Is there a gap in a chain of 4 species with biased exchange?

Each site of an infinite chain has the states |0⟩, |1⟩, |2⟩, |3⟩, and H = Σhᵢ, where hᵢ acts on 2 consecutive sites as P₁ + P₂ + P₃ + P₄ + P₅ + P₆ + (1/4)P₇, with orthogonal projectors on
P₁: 2|01⟩ − 3|10⟩
P₂: |02⟩ − 3|20⟩
P₃: 2|03⟩ − 3|30⟩
P₄: |12⟩ − 2|21⟩
P₅: 2|13⟩ − 3|31⟩
P₆: |23⟩ − 2|32⟩
P₇: the span of |22⟩, |33⟩
Bound Δ, the infimum of the positive spectrum over all finite defects and domain walls between zero-energy states.

All bounds are rounded outwards (lower ones down, upper ones up). The percentage width comes from the printed bounds, as does the percentage after “at least”, which is rounded down.

The moves conserve the counts N(1), N(2) and N(3). Up to period 3, the repeating patterns on which no term acts are 0 and 1.

Upper bounds. H maps a finite defect in such patterns only to other shapes and positions of it, and any positive level among these is at least Δ (z is the Bloch phase per step, tried at ±1). A search of hundreds of defects for low levels gave these examples:
- …000 2 000… only hops, in steps of 1. On it 10H = 10 − 3z − 3z⁻¹. At z = 1 this is 2/5.
- …111 2 111… only hops, in steps of 1. On it 5H = 5 − 2z − 2z⁻¹. At z = 1 this is 1/5.
- …000 1 000… only hops, in steps of 1. On it 13H = 13 − 6z − 6z⁻¹. At z = 1 this is 1/13.

On 3 sites, h₁+h₂ splits the strings on which it acts into connected classes. Those with the lowest nonzero levels are:
022 202 220: [[7,−6,0], [−6,20,−6], [0,−6,23]]/20, characteristic polynomial 400x³ − 1000x² + 689x − 107, eigenvalues 0.219, 0.863, 1.42
023 032 203 230 302 320: [[39,−52,−39,0,0,0], [−52,144,0,0,−60,0], [−39,0,157,−60,0,0], [0,0,−60,116,0,−52], [0,−60,0,0,103,−39], [0,0,0,−52,−39,221]]/130, characteristic polynomial x(x − 2)(650x² − 1300x + 497)², eigenvalues 0, 0.515 (×2), 1.49 (×2), 2
033 303 330 (and 1 more with this spectrum): [[29,−24,0], [−24,52,−24], [0,−24,49]]/52, characteristic polynomial 2704x³ − 6760x² + 4325x − 557, eigenvalues 0.172, 0.770, 1.56
122 212 221 (and 2 more with this spectrum): [[9,−8,0], [−8,20,−8], [0,−8,21]]/20, characteristic polynomial 400x³ − 1000x² + 661x − 93, eigenvalues 0.192, 0.804, 1.50
123 132 213 231 312 321: [[26,−26,−26,0,0,0], [−26,72,0,0,−30,0], [−26,0,72,−30,0,0], [0,0,−30,58,0,−26], [0,−30,0,0,58,−26], [0,0,0,−26,−26,104]]/65, characteristic polynomial x(x − 2)(325x² − 650x + 252)², eigenvalues 0, (65 − √949)/65 (×2), (65 + √949)/65 (×2), 2
222 (and 1 more with this spectrum): 1/2

A short certificate, checked exactly, is M = {h₁,h₂} + ΣᵢΣ_P aᵢ(P) g(P) Pᵢ ≥ 0, where h = Σg(P) P:
projector | g | a₁, a₂ | g − Σa
P₁, P₃, P₅ | 1 | 0.55, 0.4 | 0.05
P₂ | 1 | 0.8, 0.15 | 0.05
P₄ | 1 | 0.7, 0.25 | 0.05
P₆ | 1 | 0.4, 0.55 | 0.05
P₇ | 1/4 | 0.08, 0.12 | 0.05
The anticommutators have total weight 1 at distance 1, as in H², and farther terms commute and have products ≥ 0. So the translates of M add up to at most H² − 0.05H, and Δ ≥ 0.05.

Lower bounds. Let εₘ be the least nonzero level of m consecutive terms with open ends. Terms more than 1 apart commute, so their products are ≥ 0, and ‖h‖ ≤ 1. Squaring the block and adding its translates, as Knabe did, then gives Δ ≥ (mεₘ − 1)/(m − 1), which no length below makes positive. More flexibly, a semidefinite program makes Σᵢⱼhᵢhⱼ/(m − |i − j|) − γΣhᵢ/m + Y⊗1 − 1⊗Y ≥ 0 on the block, where Y acts on the excited states of m − 1 terms, within each class of strings that they connect. Over all translates Y cancels and only distant products are missing, so H² ≥ γH and Δ ≥ γ.
m | largest matrix | εₘ ≥ | in the class of | unknowns in Y | γ | seconds
2 | 6 | 0.1717 | 033 | 8 | 0.0769230 | 0.09
3 | 24 | 0.1372 | 0033 | – | not run | 0.03
4 | 60 | 0.1189 | 00033 | – | not run | 0.09
5 | 180 | 0.1081 | 000033 | – | not run | 0.4

What mattered at m = 2. Each version of that inequality is limited by a worst block state (uncertified), whose products at distance 0, 1, … add up to about the best γ, in units of its energy. With Y = 0 it has 35, 65% of its energy on successive terms (averaged over degenerate states), whereas Y forces equal shares.
version | % of its energy in the leading parts of h | products by distance | γ
Y = 0 | P₇: 86, P₃: 7, P₅: 7 | 0.3558, −0.3349 | 0.0208
full | P₁: 45, P₅: 36, P₃: 19 | 1.0000, −0.9231 | 0.0769230

So 0.0769230 ≤ Δ ≤ 1/13, a width of under 0.001% of the upper bound. The level ε₅ exceeds Δ by at least 40%.